Barta's bound for the XXZ model on a 14-site fragment of the body-centred cubic lattice

For 14 spins 1/2, H = Σ (SᵢˣSⱼˣ + SᵢʸSⱼʸ + 2 SᵢᶻSⱼᶻ) over 20 bonds: 1–3, 1–5, 2–4, 2–5, 3–6, 4–7, 5–6, 5–7, 5–8, 5–9, 6–10, 7–10, 8–10, 8–11, 9–10, 9–12, 10–13, 10–14, 11–13, 12–14. Bound the lowest energy E with total Sᶻ = 1, and the step from E to the lowest energy with Sᶻ = 2.

Bounds are rounded outwards (lower ones down, upper ones up) unless marked “about”, and the stars' minima are rounded down. Errors and the step's range come from the printed bounds.

Rotating the sublattice {3,4,5,10,11,12} by π about z (Marshall) makes every exchange element −1/2, so E ≥ min Hψ/ψ for any ψ > 0 on the 3003 configurations with 6 spins down. If a counts antiparallel bonds, ψ = 1 has Hψ/ψ = 10 − 1.5a. As a is at most 20 and averages 20×2×6×8/(14×13) = 960/91, −20 ≤ E ≤ −5.824.

Take ψ = tᵃ with t = 1.41. Exchanging an antiparallel bond's spins adds −½t^(the change in a) to the diagonal energy. The worst configuration at each a:
a | configurations | down spins of the worst | Hψ/ψ
20 | 1 | {3,4,5,10,11,12} | −10 − ½(4t⁻² + 4t⁻³ + 4t⁻⁶ + 8t⁻⁷) ≥ −12.335
18 | 4 | {2,3,5,10,11,12} | −8 − ½(t² + 3t⁻² + 4t⁻³ + t⁻⁴ + 4t⁻⁵ + 2t⁻⁶ + 3t⁻⁷) ≥ −11.211
17 | 4 | {3,4,5,9,10,11} | −7 − ½(t³ + 4t⁻² + 3t⁻³ + 3t⁻⁴ + 6t⁻⁵) ≥ −10.861
16 | 24 | {1,2,5,10,11,12} | −6 − ½(2t² + 2t⁻¹ + 2t⁻² + 4t⁻³ + 2t⁻⁵ + 2t⁻⁶ + 2t⁻⁷) ≥ −10.311
15 | 72 | {1,4,6,10,11,12} | −5 − ½(t³ + t² + 1 + 4t⁻¹ + 3t⁻² + 3t⁻³ + 2t⁻⁴) ≥ −10.857
14 | 102 | {1,3,4,10,11,12} | −4 − ½(t⁶ + t + 1 + 3t⁻¹ + 2t⁻² + 4t⁻⁵ + 2t⁻⁶) ≥ −11.187
13 | 260 | {3,4,5,8,11,12} | −3 − ½(t⁷ + t² + 1 + 3t⁻¹ + 2t⁻² + 3t⁻³ + 2t⁻⁴) ≥ −12.389
12 | 429 | {3,4,6,9,10,11} | −2 − ½(t⁵ + t³ + t² + t + 2 + 4t⁻¹ + 2t⁻²) ≥ −10.809
11 | 568 | {2,3,5,8,11,12} | −1 − ½(t⁷ + 2t² + t + 1 + 4t⁻¹ + 2t⁻²) ≥ −11.655
10 | 640 | {2,5,6,8,11,12} | −½(t⁵ + 2t³ + 3t² + 2t + 1 + t⁻¹) ≥ −10.837
9 | 460 | {1,2,5,8,11,12} | 1 − ½(t⁷ + 2t³ + 3t² + t + 1 + t⁻¹) ≥ −11.885
8 | 281 | {5…10} | 2 − ½(4t⁴ + 4t³) ≥ −11.512
7 | 120 | {1,2,3,5,8,11} | 3 − ½(t⁷ + 2t³ + 2t² + 2t) ≥ −8.742
6 | 34 | {1,2,3,4,11,13} | 4 − ½(t⁶ + 2t⁴ + 3t³) ≥ −8.087
5 | 4 | {1…6} | 5 − ½(t⁷ + 2t³ + 2t) ≥ −4.754
So E ≥ −12.389. Raising t worsens the row a = 13, and lowering it a = 20. Numerically, those values of a hold 3.9% and 66% of the true state's weight.

For comparison, a star of d bonds with Sᶻ = m has its lowest level at −Δ/4 − ½√((d+1)²/4 + (Δ² − 1)m²) if |m| ≤ (d − 1)/2, where Δ = 2 is the zz coupling. Its polarized states, at Δd/4, lie higher. H is the sum of the stars of 2 and 6 bonds around {3,4,5,10,11,12}, with the minima −0.5 − ½√(1.5² + 3×0.5²) and −0.5 − ½√(3.5² + 3×2.5²), so E ≥ −4×1.367 − 2×3.284 = −12.036.

The eigenvector certifies −11.26454 ≤ E ≤ −11.26453. Barta's and Rayleigh's bounds, each optimized, with parameters counted after symmetry and errors relative to that upper end:
  tᵃ (1 parameter): −12.346 (9.6%) and −10.643 (5.5%)
  a factor per bond and site (8 parameters, 0.1 s): −11.462 (1.8%) and −11.067 (1.8%)
  + pairs at distance 2 (17 parameters, 0.2 s): −11.339 (0.66%) and −11.244 (0.18%)
  + all pairs (21 parameters): −11.332 (0.60%) and −11.246 (0.16%)
Rayleigh's best t is about 2.238, and at its unrounded value Barta's bound is about −160.0.

With 5 spins down, such functions give [−9.354, −9.048]. So by them alone the step lies between −9.354 + 11.246 = 1.892 and −9.048 + 11.332 = 2.284. That sector's eigenvector certifies [−9.18672, −9.18671], and the two eigenvectors narrow the difference to [2.07781, 2.07783].